Boundary terms in a cluster bound for the attractive Hubbard model on a chain with triangles, four-rings and four sites per cell at n = 1

Spin-½ electrons move on an infinite one-dimensional lattice with sites A, B, C and D in each cell. Each cell's bonds, with the far end's cell offset in brackets, are of five types:
  α: A–B
  β: A–C, B–D
  γ: A–D, B–C
  δ: A–D(1), C–B(1)
  ζ: B–A(1)
Coordination numbers are 5 for A and B, and 3 for C and D.

  H = −Σ_bonds t T_ij + Σ_sites U d_i,

with T_ij = Σ_σ (c†_iσ c_jσ + h.c.), n_i = n_i↑ + n_i↓ and d_i = n_i↑ n_i↓. Here t = 1 and U = −4. There is n = 1 electron per site, and e is the ground-state energy per site.

Take the cluster A0 B0 C0 D0 A1 D1, with sites numbered 1 to 6 in that order. Sites are named by position, so B1 is site B of cell 1. Which equalities between the means of equivalent operators raise its lower bound on e most, starting from equal weights?

Bounds are rounded outwards (lower ones down, upper ones up). Gaps and percentages come from the printed numbers.

Averaging a ground state over the lattice's symmetries keeps its energy and gives equivalent terms equal means. The equivalent sites are A ~ B and C ~ D. So if a cluster operator h has the same total coefficient, for each type of term, as one cell of H − μ Σ n_i, then 4e − 4μ = ⟨h⟩, which is at least the lowest level λ of h over all sectors of particle number and Sᶻ. Each bound has its own best μ, and a cluster's means refer to a mixture of the lowest states of h with the right density. The cluster has the bonds α 12, β 13 24, γ 14 23 56, δ 16, ζ 25. Equal weights give
  h = −(T_12 + T_13 + T_24 + T_25) − (2/3)(T_14 + T_23 + T_56) − 2 T_16 − (8/3)(d_1 + d_2 + d_3 + d_4 + d_5 + d_6) − μ[(2/3)(n_1 + n_2 + n_3 + n_4 + n_5 + n_6)],
and e ≥ −3.3562 at μ ≈ −2.00. The largest sector has 400 states. Some of the means that should agree are (uncertified)
  d_1 0.302, d_2 0.335, d_5 0.711;
  d_3 0.161, d_4 0.265, d_6 0.435;
  T_13 0.719, T_24 1.241;
  T_14 0.432, T_23 0.624, T_56 0.418;
  n_1 0.988, n_2 0.997, n_5 1.583;
  n_3 0.475, n_4 0.748, n_6 1.208.

Upper bounds come from trial states. Uncorrelated sites, filled at random so as to minimize just the on-site terms, have energy −2. A BCS state (on-site pair amplitudes up to 0.38) gives e ≤ −2.7920. Matrix-product states of bond dimension 16, 40 and 100 give e ≤ −2.7898, −2.8347 and −2.8512. A gap is the distance from a lower bound to −2.8512, relative to the energy −2 + 2.8512 = 0.8512 gained over the uncorrelated sites.

If operators F and G are equivalent in the lattice, a multiple of F − G may be added to h, and the best one forces ⟨F⟩ = ⟨G⟩. We write P_ij = c†_i↑ c†_i↓ c_j↓ c_j↑ + h.c., Y_ij = Σ_σ (c†_iσ c_jσ + h.c.)(n_i,−σ − n_j,−σ)² and R_kij = c†_k↑ c†_k↓ (c_i↓ c_j↑ + c_j↓ c_i↑) + h.c. For the five types of operator whose means disagree most, among simple ones on up to three orbitals, imposing just the most violated relation gives
  n_5 n_6 − n_2 n_3, with mean 1.450: e ≥ −3.3432;
  n_2 n_5 n_6 − n_2 n_3 n_5, with mean 1.353: e ≥ −3.3303;
  n_6 − n_3, with mean 0.733: e ≥ −3.3394;
  n_6 d_5 − n_3 d_2, with mean 0.696: e ≥ −3.3414;
  n_2 n_6 − n_3 n_5, with mean 0.686: e ≥ −3.3448.
Each step below makes such trials and keeps the best, reoptimizing all coefficients. An arrow is a translation, and ~ another symmetry.
step | F | G | their sites | ⟨F⟩, ⟨G⟩ before | both after | lower bound | its rise as a share of the starting gap
1 | n_2 n_5 n_6 | n_2 n_3 n_5 | B0 A1 D1 ~ B0 C0 A1 | 1.596, 0.243 | 0.861 | −3.3303 | 5.1%
2 | Y_24 | Y_13 | B0 D0 ~ A0 C0 | 1.072, 0.404 | 0.663 | −3.3041 | 5.2%
3 | n_5 n_6 | n_1 n_4 | A1 D1 → A0 D0 | 1.291, 0.567 | 1.006 | −3.2974 | 1.3%
4 | R_235 | R_526 | B0 C0 A1 ~ A1 B0 D1 | 0.125, −0.066 | 0.064 | −3.2923 | 1.0%
5 | P_35 | P_26 | C0 A1 ~ B0 D1 | 0.309, 0.133 | 0.144 | −3.2889 | 0.7%
6 | n_6 | n_3 | D1 ~ C0 | 1.074, 0.831 | 1.019 | −3.2826 | 1.2%
7 | n_1 n_3 | n_2 n_4 | A0 C0 ~ B0 D0 | 0.865, 0.566 | 0.733 | −3.2789 | 0.7%
8 | n_5 T_23 | n_2 T_56 | A1 B0 C0 ~ B0 A1 D1 | 0.665, 0.355 | 0.511 | −3.2758 | 0.6%
9 | R_635 | R_326 | D1 C0 A1 ~ C0 B0 D1 | −0.038, −0.172 | −0.074 | −3.2729 | 0.6%

At step 6 the largest mismatch, 0.350 between n_5 n_6 and n_2 n_3, would have gained 0.0025, against 0.0063 for the one kept. Steps 1, 2, 3, 4, 5, 7, 8 and 9 bring in operators that h did not contain. Rounded to three decimals, the final certificate, at μ = −2.211, adds to h
  0.01(n_2 n_5 n_6 − n_2 n_3 n_5) + 0.255(Y_24 − Y_13) + 0.001(n_5 n_6 − n_1 n_4) + 0.202(R_235 − R_526) + 0.276(P_35 − P_26) + 0.306(n_6 − n_3) + 0.104(n_1 n_3 − n_2 n_4) + 0.066(n_5 T_23 − n_2 T_56) + 0.179(R_635 − R_326).
With 0, 1, 2, … electrons the lowest levels are about 0.00, −1.52, −4.03, −3.63, −4.247, −3.77, −4.247, −3.77, −4.248, −3.15, −2.87, 0.07, 1.69. The proved minimum gives e ≥ [−4.2478 − 2.211 × 4]/4 ≥ −3.2730. A separate certificate, not shown, has less rounded coefficients, and its own minimum over all particle numbers gives −3.2729.

Optimizing the weights of H's terms imposes 11 relations and gives −3.2386. Whole families, with S_i the spin at i, X_ij = Σ_σ (c†_iσ c_jσ + h.c.) n_i,−σ and S_ij = ½ c†_i σ c_j + h.c. (σ being the Pauli matrices), add to that:
family | more relations | lower bound | share of that gap closed
+ n_k T_ij | 12 | −3.2166 | 5.7%
+ X_ij | 12 | −3.2171 | 5.5%
+ d_k T_ij | 12 | −3.2182 | 5.3%
+ S_k·S_ij | 12 | −3.2202 | 4.7%
+ Y_ij | 4 | −3.2207 | 4.6%
+ R_kij | 12 | −3.2212 | 4.5%
+ d_k S_i·S_j | 12 | −3.2247 | 3.6%
+ P_ij | 4 | −3.2251 | 3.5%
+ T_ij | 1 | −3.2252 | 3.5%
+ n_k S_i·S_j | 12 | −3.2255 | 3.4%
+ S_i·S_j | 4 | −3.2277 | 2.8%
+ n_i d_j | 12 | −3.2302 | 2.2%
+ n_k n_i n_j | 4 | −3.2315 | 1.8%
+ n_i n_j | 4 | −3.2319 | 1.7%
+ d_i d_j | 4 | −3.2322 | 1.7%
+ the families on up to two orbitals together | 45 | −3.2016 | 10%
+ the families on up to three orbitals together | 121 | −3.1950 | 11%
The first eight families' largest mismatches at the optimized weights are n_3 T_26 −0.178 against n_6 T_35 −0.758; X_62 −0.156 against X_35 −0.378; d_3 T_26 −0.056 against d_6 T_35 −0.298; S_5·S_23 0.145 against S_2·S_56 0.037; Y_26 −0.099 against Y_35 −0.465; R_236 −0.087 against R_536 −0.247; d_5 S_2·S_6 −0.004 against d_2 S_3·S_5 −0.023; P_35 0.341 against P_26 0.099.
The last row took 8 s from a warm start, and the nine chosen relations reach 52% of its gain over their starting point.

The gap 0.3438 of the best bound splits among the terms of H by the difference of their uncertified means:
term | coefficient per site | mean in the bound | in the best trial state | part of the gap
d_i on A and B | −2 | 0.3365 | 0.3296 | 0.0138
d_i on C and D | −2 | 0.3907 | 0.4286 | −0.0758
T_ij on α bonds | −0.25 | 0.2953 | 0.5898 | −0.0736
T_ij on β bonds | −0.5 | 1.1006 | 0.6696 | 0.2155
T_ij on γ bonds | −0.5 | 0.3900 | 0.7196 | −0.1648
T_ij on δ bonds | −0.5 | 1.2423 | 0.7077 | 0.2673
T_ij on ζ bonds | −0.25 | 1.2014 | 0.5557 | 0.1614

Result: −3.1950 ≤ e ≤ −2.8512, a gap of 40%. The lower bound comes from adding the families on up to three orbitals together, by a separate certificate that is not shown. The best mean-field energy found, −2.7920, is too high by 0.0592 to 0.4030.